15 free fermions in a floor plan of eleven rectangles

A · · ·
B C D E
F G H ·
I J K ·

The lettered columns are 3, 2, 3 and 2 wide, and the rows, from the top, 3, 2, 3 and 3 high. Spinless fermions fill the lowest 15 levels λₙ of the continuum −∇² in their union, which has hard walls. Bound each level and the total energy. Is Weyl's two-term formula a bound?

Bounds are rounded outwards (lower ones down, upper ones up). Gaps and percentages come from the printed numbers.

With area 77, the Li–Yau bound on the sum is 2π×15²/77 ≥ 18.35. Cutting the region into rectangles, and freeing each side that isn't entirely wall, lowers every level. A rectangle's levels are π² times the sum of (half-waves/length)² along x and y:

piece | size | hard on | levels/π²
A | 3×3 | left, right, top | (1/3)² + (1/6)² = 5/36; too high: (1/3)² + (1/2)² = 13/36
B | 3×2 | left | (1/6)² + 0 = 1/36; (1/2)² + 0 = 1/4; too high: (1/6)² + (1/2)² = 5/18
CD | 5×2 | top | 0 + (1/4)² = 1/16; (1/5)² + (1/4)² = 41/400; (2/5)² + (1/4)² = 89/400; too high: (3/5)² + (1/4)² = 169/400
E | 2×2 | right, bottom, top | too high: (1/4)² + (1/2)² = 5/16
FGHIJK | 8×6 | left, right, bottom | (1/8)² + (1/12)² = 13/576; (1/4)² + (1/12)² = 5/72; (1/8)² + (1/4)² = 5/64; (1/4)² + (1/4)² = 1/8; (3/8)² + (1/12)² = 85/576; (1/8)² + (5/12)² = 109/576; (3/8)² + (1/4)² = 13/64; (1/4)² + (5/12)² = 17/72; (1/2)² + (1/12)² = 37/144; too high: (1/2)² + (1/4)² = 5/16

Hard partitions raise every level:

piece | size | levels/π²
A | 3×3 | (1/3)² + (1/3)² = 2/9; too high: (1/3)² + (2/3)² = 5/9
BCDFGHIJK | 8×8 | (1/8)² + (1/8)² = 1/32; (1/8)² + (1/4)² = 5/64; (1/4)² + (1/8)² = 5/64; (1/4)² + (1/4)² = 1/8; (1/8)² + (3/8)² = 5/32; (3/8)² + (1/8)² = 5/32; (1/4)² + (3/8)² = 13/64; (3/8)² + (1/4)² = 13/64; (1/8)² + (1/2)² = 17/64; (1/2)² + (1/8)² = 17/64; (3/8)² + (3/8)² = 9/32; (1/4)² + (1/2)² = 5/16; (1/2)² + (1/4)² = 5/16; (3/8)² + (1/2)² = 25/64; (1/2)² + (3/8)² = 25/64
E | 2×2 | too high: (1/2)² + (1/2)² = 1/2

Crouzeix–Raviart levels μₙ on triangles of diameter at most h give 1/λₙ ≤ 1/μₙ + (0.1893h)² (Liu). This proves λ₁₇ ≥ 3.78, which lets the Lehmann–Goerisch method turn 16 piecewise polynomial Ritz functions into lower bounds. Level by level, there are four lower bounds and two upper ones:

n | ≥ cut | ≥ enclosing 10×11 box | ≥ Liu | ≥ Lehmann | ≤ Ritz | ≤ partitioned
1 | 0.222 | 0.180 | 0.302 | 0.302568 | 0.302569 | 0.309
2 | 0.274 | 0.424 | 0.728 | 0.731068 | 0.731069 | 0.772
3 | 0.616 | 0.476 | 0.760 | 0.763048 | 0.763049 | 0.772
4 | 0.685 | 0.721 | 1.127 | 1.133495 | 1.133497 | 1.234
5 | 0.771 | 0.832 | 1.382 | 1.390793 | 1.390796 | 1.543
6 | 1.011 | 0.969 | 1.526 | 1.534818 | 1.534820 | 1.543
7 | 1.233 | 1.128 | 1.646 | 1.655223 | 1.655224 | 2.005
8 | 1.370 | 1.214 | 1.915 | 1.929941 | 1.929946 | 2.005
9 | 1.456 | 1.403 | 2.033 | 2.046913 | 2.046914 | 2.194
10 | 1.867 | 1.622 | 2.491 | 2.515120 | 2.515129 | 2.622
11 | 2.004 | 1.660 | 2.555 | 2.576777 | 2.576782 | 2.622
12 | 2.195 | 1.699 | 2.658 | 2.681749 | 2.681754 | 2.776
13 | 2.330 | 1.905 | 2.813 | 2.839560 | 2.839568 | 3.085
14 | 2.467 | 2.137 | 2.987 | 3.018795 | 3.018812 | 3.085
15 | 2.535 | 2.193 | 3.341 | 3.378770 | 3.378816 | 3.856

Below, bracketing sums the cut and partitioned columns, and the finer Liu row and the last row sum theirs. The other rows are separate runs. Rows with a polynomial degree use Lehmann–Goerisch and Ritz, on meshes that are plain or graded towards the re-entrant corners. Liu's totals are compared with the last upper bound.

method | size | total ≥ | total ≤ | gap/upper | time
bracketing | 5 and 3 pieces | 21.0 | 30.5 | 31% | –
Liu, h = 1.0 | 646 edges | 25.43 | – | 11% | 70 ms
Liu, h = 0.25 | 10648 edges | 28.26 | – | 0.84% | 1.6 s
degree 2 | 199 functions | 26.2 | 29.1 | 10% | 30 ms
degree 3 | 466 functions | 28.29 | 28.55 | 0.91% | 40 ms
degree 3, graded | 670 functions | 28.423 | 28.518 | 0.33% | 50 ms
degree 5, graded | 2496 functions | 28.49863 | 28.49875 | 0.00042% | 0.1 s

With perimeter 42, Weyl's (77λ − 42√λ)/(4π) = n − 1/2 gives 0.446, 0.702, 0.936, 1.16, 1.37, 1.58, 1.79, 1.99, 2.20, 2.39, 2.59, 2.79, 2.98, 3.18, 3.37. It is over 0.6% too high for n = 1, 3, 4, 6, 7, 8, 9, 12, 13 and 14 and over 0.6% too low for n = 2, 5 and 10, so it bounds the levels from neither side. Its total is 29.5.